Ising model on the square lattice, with J₁, J₃, Y and h

The infinite square lattice consists of the integer points (x, y), with metric R² = x² + y². Each site has a spin σ = ±1, and H = Σ J σᵢσⱼ + Σ Y σᵢσⱼσₖσₗ − Σ h σᵢ, counting each pair once, with couplings labelled by symmetry class. Y acts on every image of the square (0,0), (1,0), (0,1), (1,1) (1 per site).

class | R² | example | pairs per site
1 | 1 | (0,0) to (1,0) | 2
3 | 4 | (0,0) to (2,0) | 2

Bound the ground-state energy per site, E₀, for (J₁, J₃, Y, h) = (4, 1, 2, 1), (8, 4, 2, 3), (10, 5, −4, 4), (3, 3, −2, 1) and (3, −1, 1, 10).

With spatial averages M = ⟨σ⟩, C = ⟨σᵢσⱼ⟩ and U = ⟨σᵢσⱼσₖσₗ⟩, the energy per site is E = 2J₁C₁ + 2J₃C₃ + YU − hM. An inequality that holds in every state of a small cluster can be averaged over all the cluster's symmetry images. That makes it a linear constraint on these moments in any configuration, periodic or not. Below, a, b, c, … are the values on a cluster's sites, in order, and brackets give the classes of their pairs. Each step adds a constraint that the last optimum violates, and minimizes E again. The steps were picked from a wider search, with the final certificate known.

For (4, 1, 2, 1), E = −M + 8C₁ + 2C₃ + 2U. Term by term, E ≥ −13 at the moments (M, C₁, C₃, U) = (1, −1, −1, −1).
On the pair a (0,0), b (2,0) [in class 3], L₁ = ⟨(1−a)(1−b)⟩ = 1 − 2M + C₃ ≥ 0. It was −2 at the last optimum; now linear programming gives E ≥ −12 at (0, −1, −1, −1).
On the straight row a (0,0), b (1,0), c (2,0) [ab, bc in class 1; ac in 3], ⟨(a+b+c)²⟩ = 3 + 4C₁ + 2C₃ ≥ 1, as the sum is odd, so L₂ = 1 + 2C₁ + C₃ ≥ 0. It was −2; now E ≥ −9 at (1, −1, 1, −1).
On (0,0), (1,0) [in class 1], L₃ = ⟨(1−a)(1−b)⟩ = 1 − 2M + C₁ ≥ 0. It was −2; now E ≥ −8 at (0, −1, 1, −1).
On the square a (0,0), b (1,0), c (0,1), d (1,1), add these lines, whose means follow the arrows:
  ab + ac + bd + cd → 4C₁
  2abcd → 2U
Over 2⁴ states the least sum is −2, so L₄ = 1 + 2C₁ + U ≥ 0. It was −2; now E ≥ −13/3 at (1/3, −1/3, −1/3, −1/3).
The certificate is E + 13/3 = (1/6)L₁ + (11/6)L₂ + (1/3)L₃ + 2L₄, in which no term is negative. From above, a search of periodic cells suggests σ = −1 only where x − y ≡ 0 mod 3 (3-site cell). Per cell 4 of 6 and 4 of 6 pairs are antiparallel, which matches the optimum, so E₀ = −13/3.
Relative to the ordering energy (a uniformly random configuration’s energy minus this one’s), 13/3, the gap went 200%, 177%, 108%, 85%, 0, and dropping one constraint reopens it to 3.8% (L₁), 85% (L₂), 15% (L₃) or 85% (L₄). For general couplings the multipliers are (8J₃ + 4Y + h − 4J₁)/6 on L₁, (4J₁ + 4J₃ − 4Y − h)/6 on L₂, (2J₁ − 4J₃ − 2Y + h)/3 on L₃ and Y on L₄. Varying h alone, the proof holds for 0 ≤ h ≤ 12.

For (8, 4, 2, 3), E = −3M + 16C₁ + 8C₃ + 2U. With L₁ to L₄, E ≥ −10 at (0, 0, −1, −1).
The certificate is E + 10 = (3/2)L₁ + (13/2)L₂ + (3/2)L₄ + (1/2)(1 + U). Take σ = −1 only where x − y ≡ 0, 1 mod 4 (4-site cell). Per cell 4 of 8 and 8 of 8 pairs are antiparallel, which matches the optimum, so E₀ = −10.
Relative to the ordering energy, 10, dropping one constraint reopens the gap to 15% (L₁), 120% (L₂) or 10% (L₄). As M = −(1/2)L₁ + (1/2)L₂ − (1/2)L₄ + (1/2)(1 + U), any configuration within ε of E₀ has −(1/3)ε ≤ M ≤ ε.

For (10, 5, −4, 4), E = −4M + 20C₁ + 10C₃ − 4U. With L₁ to L₄, E ≥ −46/3 at (1/3, −1/3, −1/3, 1).
On a (0,0), b (1,0), c (2,0), d (0,1), e (1,1), add:
  −(c + e) − 2(a + b + d) → −8M
  ab + ad + bc + de → 4C₁
  ac → C₃
  bd − ce → 0, in a further class 2, with R² = 2
  −abde → −U
Over 2⁵ states the least sum is −4, so L₅ = 4 − 8M + 4C₁ + C₃ − U ≥ 0. It was −4/3; now E ≥ −74/5 at (1/5, −1/5, −3/5, 1).
On a (0,0), b (1,0), c (2,0), d (0,1), e (1,1), f (2,1), add:
  −2(a + b + c + d + e + f) → −12M
  ab + ad + bc + cf + de + ef → 6C₁
  ac + df → 2C₃
  −(abde + bcef) → −2U
Over 2⁶ states the least sum is −6, so L₆ = 3 − 6M + 3C₁ + C₃ − U ≥ 0. It was −2/5; now E ≥ −102/7 at (1/7, −1/7, −5/7, 1).
On a (0,0), b (1,0), c (2,0), d (0,1), e (1,1), f (2,1), g (1,2), add:
  −2(a + c + d + f) → −8M
  ad + cf → 2C₁
  2ac + df → 3C₃
  af + cd − (ag + cg) → 0, in a further class 4, with R² = 5
  −(abde + bcef) → −2U
Over 2⁷ states the least sum is −5, so L₇ = 5 − 8M + 2C₁ + 3C₃ − 2U ≥ 0. It was −4/7; now E ≥ −29/2 at (1/8, −1/4, −1/2, 1).
On a (0,0), b (1,0), c (2,0), d (0,1), e (1,1), f (2,1), g (0,2), k (2,2), add:
  −(a + c + d + f + g + k) → −6M
  ad + cf + dg + fk → 4C₁
  ag + ck + gk → 3C₃
  −(abde + bcef) → −2U
Over 2⁸ states the least sum is −5, so L₈ = 5 − 6M + 4C₁ + 3C₃ − 2U ≥ 0. It was −1/4; now E ≥ −130/9 at (1/9, −1/3, −1/3, 1).
The certificate is E + 130/9 = (80/9)L₂ + (4/9)L₆ + (2/9)L₈ + (28/9)(1 − U). Take σ = −1 only at (0,0), (2,0), (1,1), (1,2), with periods (3,0), (0,3) (9-site 3×3 cell). Per cell 12 of 18 and 12 of 18 pairs are antiparallel, which matches the optimum, so E₀ = −130/9.
Relative to the ordering energy, 130/9, the gap went 6.2%, 2.5%, 0.88%, 0.38%, 0, and dropping one constraint reopens it to 117% (L₂), 0.88% (L₆) or 0.38% (L₈). The simpler choice of σ = −1 only where x + y ≡ 0 mod 2 (2-site √2×√2 cell) has moments (0, −1, 1, 1), so the certificate's nonzero term is L₈ = 2, and it lies (2/9)·2 = 4/9 above the lower bound.

For (3, 3, −2, 1), E = −M + 6C₁ + 6C₃ − 2U. With L₁ to L₈, E ≥ −8 at (0, 0, −1, 1).
The certificate is E + 8 = (1/2)L₁ + 3L₂ + (5/2)(1 + C₃) + 2(1 − U). Take σ = −1 only at (0,0), (1,1), (1,2), (0,3), with periods (2,2), (2,−2) (8-site 2√2×2√2 cell). Per cell 8 of 16 and 16 of 16 pairs are antiparallel, which matches the optimum, so E₀ = −8.
Relative to the ordering energy, 8, dropping one constraint reopens the gap to 67% (L₂). Dropping just L₁ costs nothing. For general couplings the multipliers are h/2 on L₁, J₁ on L₂, (4J₃ − 2J₁ − h)/2 on (1 + C₃) and −Y on (1 − U). Varying h alone, the proof holds for 0 ≤ h ≤ 6.

For (3, −1, 1, 10), E = −10M + 6C₁ − 2C₃ + U. With L₁ to L₈, E ≥ −8 at (1/2, 0, 1, −1).
The certificate is E + 8 = 5L₃ + (1/2)L₄ + 2(1 − C₃) + (1/2)(1 + U). Take σ = −1 only at (0,0), with periods (2,0), (0,2) (4-site 2×2 cell). Per cell 4 of 8 and 0 of 8 pairs are antiparallel, which matches the optimum, so E₀ = −8.
Relative to the ordering energy, 8, dropping one constraint reopens the gap to 31% (L₃) or 13% (L₄). As C₁ = (1/2)L₄ − (1/2)(1 + U), any configuration within ε of E₀ has −ε ≤ C₁ ≤ ε.

The searches whose results were kept took 0.7 s.